9 repelling beads joined by 14 springs

Classical beads a to i move in three dimensions. Each of the springs ab, ah, ai, bc, bh, cd, ch, de, df, dg, ef, ei, fg, gh has the energy r²/2, and each of the 36 pairs of beads adds 1/r³, r being their distance. Springs can cross. Enclose the lowest energy E₀.

Bounds are rounded outwards (lower ones down, upper ones up), the best c down, and energies in other dimensions up. Gaps come from the printed bounds.

For any w > 0, 1/r³ ≥ m(w) − wr²/2 with m = (5/2)(w/3)^(3/5), and equality at w = 3/r⁵. Giving each pair a weight w leaves Σ m(w) plus a quadratic form in the positions, with the matrix Ω = L − L(w), where L is the springs' graph Laplacian and L(w) that of the weights. So Ω ⪰ 0 proves E₀ ≥ Σ m(w).

Equal weights. The degrees are 3, 3, 3, 4, 3, 3, 3, 4, 2, and det(λ − L) = λ(λ⁴ − 13λ³ + 59λ² − 107λ + 61)(λ⁴ − 15λ³ + 79λ² − 169λ + 117). Its lowest nonzero root, 1.0437, must cover the eigenvalue 9w of L(w), so w = 0.1159 (rounded down) and E₀ ≥ 12.77.

Paths. There are 14, 15, 7 pairs at graph distances D = 1, 2, 3. Try w = c/D⁵. By Cauchy–Schwarz a pair's r² is at most D times the sum of r² along a shortest path, so it loads each spring there by c/D⁴, shared equally among such paths. The loads, divided by c, are
cd gh: 1 + 4/16 + (25/12)/81 = 1.2757
ai ei: 1 + 3/16 + (5/2)/81 = 1.2184
ah de: 1 + (5/2)/16 + (23/12)/81 = 1.1799
bc fg: 1 + (3/2)/16 + (19/12)/81 = 1.1133
ab ef: 1 + (3/2)/16 + (13/12)/81 = 1.1071
ch dg: 1 + (3/2)/16 + (5/6)/81 = 1.104
bh df: 1 + 1/16 + (1/2)/81 = 1.0687
Loads up to 1 keep Ω ⪰ 0, so c ≈ 0.7839. The unrounded c gives m ≈ 1.1174, 0.1397, 0.0414 and E₀ ≥ 18.02. Testing Ω directly allows c = 0.8665, for 19.14.

Free weights. E is convex in the Gram matrix of the beads, so its minimum in 8 dimensions is easy to find, and its unrounded distances give the best w, here rounded down.
pairs | D | r | w | m
ab ef | 1 | 1.293 | 0.83 | 1.15642
ah de | 1 | 1.334 | 0.71 | 1.05299
ai ei | 1 | 1.347 | 0.676 | 1.02243
bc fg | 1 | 1.296 | 0.821 | 1.14888
bh df | 1 | 1.247 | 0.994 | 1.28854
cd gh | 1 | 1.369 | 0.623 | 0.97355
ch dg | 1 | 1.299 | 0.809 | 1.13877
ac eg | 2 | 1.990 | 0.096 | 0.31698
ae | 2 | 2.233 | 0.054 | 0.22444
ag ce | 2 | 2.340 | 0.0427 | 0.19495
bd fh | 2 | 2.390 | 0.0384 | 0.18292
bg cf | 2 | 2.500 | 0.0307 | 0.15994
bi fi | 2 | 2.397 | 0.0379 | 0.18149
cg | 2 | 1.826 | 0.147 | 0.40931
dh | 2 | 1.819 | 0.15 | 0.41431
di hi | 2 | 2.225 | 0.055 | 0.22693
ad eh | 3 | 2.373 | 0.0399 | 0.18718
af be | 3 | 2.864 | 0.0155 | 0.10614
bf | 3 | 3.300 | 0.00766 | 0.06954
ci gi | 3 | 2.548 | 0.0279 | 0.15102
Ω has the diagonal 0.536, 0.225, 0.403, 0.581, 0.536, 0.225, 0.403, 0.581, 0.406, and exact elimination finds only the positive pivots 0.536, 0.171, 0.256, 0.112, 0.07, 0.05, 0.004, 0.001. So E₀ ≥ 20.0958. Weights of 14 digits (<0.01 s) give 20.105263, and with the best of 150 descents in 3D,
20.105263 ≤ E₀ ≤ 20.105264.

Relative to the upper bound, the gap is 36% with equal weights, 10% with paths, 4.8% with the best c and under 0.0001% with free weights. The relaxed optimum spans 3 dimensions (numerically), with Σx² = 9.30, 5.57, 1.95 along its principal axes. The best energies found in 1D (40.7610) and in 2D (21.5333) obey the same bound.